Six impenetrable particles of unequal masses

Point particles of masses 4, 4, 6, 6, 1 and 6 keep that order in a hard box of length 1. H = −Σ(1/mᵢ)∂ᵢ², and ψ vanishes at every contact, so this is a billiard in a 6-simplex. Bound its ground energy E, in units of π².

Bounds are rounded outwards (lower ones down, upper ones up). Percentages come from the printed bounds.

Equal masses m are free fermions with E = 91/m, and adding mass lowers E, so 91/6 ≤ E ≤ 91.

Let s₀, …, s₆ be the gaps. Their product φ is positive, and its local energy Hφ/φ, whose minimum is a lower bound (Barta), is 1/(2s₀s₁) + 1/(2s₁s₂) + 1/(3s₂s₃) + 1/(3s₃s₄) + 2/(s₄s₅) + 1/(3s₅s₆). Apply AM–GM with the weights (5, 4, 4, 3, 8, 4)/28. The resulting monomial is least at s = (5, 9, 8, 7, 11, 12, 4)/56, so π²E ≥ 8×28³/(4⁴·5⁵·7⁷·8¹⁶·9⁹·11¹¹·12¹²·16⁴·18³·20⁵·24⁸)^(1/28), or E ≥ 15.87.

Dropping the kinetic energy of every (k + 1)-th particle turns it into a wall that may stand anywhere. A block between walls costs e/length², and by Hölder the blocks together cost at least (Σ∛e)³. Unequal blocks are triangles and tetrahedra, certified by finite elements. Their e and all cube roots are rounded down.

k | frozen particles | blocks' masses and e | cost
1 | 1, 3, 5 | (4) 1/4; (6) 1/6; (6) 1/6 | (0.629 + 0.550 + 0.550)³ ≥ 5.168
1 | 2, 4, 6 | (4) 1/4; (6) 1/6; (1) 1 | (0.629 + 0.550 + 1)³ ≥ 10.34
2 | 1, 4 | (4, 6) 1.031; (1, 6) 2.475 | (1.010 + 1.352)³ ≥ 13.17
2 | 2, 5 | (4) 1/4; (6, 6) 5/6; (6) 1/6 | (0.629 + 0.941 + 0.550)³ ≥ 9.528
2 | 3, 6 | (4, 4) 5/4; (6, 1) 2.475 | (1.077 + 1.352)³ ≥ 14.33
3 | 1, 5 | (4, 6, 6) 2.713; (6) 1/6 | (1.394 + 0.550)³ ≥ 7.346
3 | 2, 6 | (4) 1/4; (6, 6, 1) 5.220 | (0.629 + 1.734)³ ≥ 13.19
3 | 3 | (4, 4) 5/4; (6, 1, 6) 4.941 | (1.077 + 1.703)³ ≥ 21.48
3 | 4 | (4, 4, 6) 3.062; (1, 6) 2.475 | (1.452 + 1.352)³ ≥ 22.04

Each particle moves in k of its k + 1 rows, so E ≥ 5.168 + 10.34 ≥ 15.50, E ≥ (13.17 + 9.528 + 14.33)/2 ≥ 18.51 and E ≥ (7.346 + 13.19 + 21.48 + 22.04)/3 ≥ 21.35. From above, try Πsᵃ, with a power a for each gap.

gap | adjacent Σ1/m | a | Σ(1/m)/(2a − 1) | mean s
s₀ | 1/4 | 1 | 1/4 | 3/25.5 = 0.118
s₁ | 1/4 + 1/4 = 1/2 | 5/4 | 1/3 | 3.5/25.5 = 0.137
s₂ | 1/4 + 1/6 = 5/12 | 5/4 | 5/18 | 3.5/25.5 = 0.137
s₃ | 1/6 + 1/6 = 1/3 | 5/4 | 2/9 | 3.5/25.5 = 0.137
s₄ | 1/6 + 1 = 7/6 | 7/4 | 7/15 | 4.5/25.5 = 0.176
s₅ | 1 + 1/6 = 7/6 | 7/4 | 7/15 | 4.5/25.5 = 0.176
s₆ | 1/6 | 1 | 1/6 | 3/25.5 = 0.118

With Σ(2a + 1) = 25.5 and the fourth column's sum, Dirichlet's integral gives π²E ≤ 24.5×23.5×(131/60)/4. A polynomial factor improves on it:

degree | terms | E ≤ | excess over 22.04 | time
0 | 1 | 31.85 | 45% | 6 ms
1 | 7 | 31.18 | 41% | 6 ms
2 | 28 | 28.37 | 29% | 8 ms
3 | 84 | 27.81 | 26% | 20 ms

So 22.04 ≤ E ≤ 27.81, where the lower bound is the cost of freezing particle 4, since each row is a bound by itself. The last trial state has the mean gaps (0.114, 0.142, 0.135, 0.128, 0.189, 0.189, 0.103).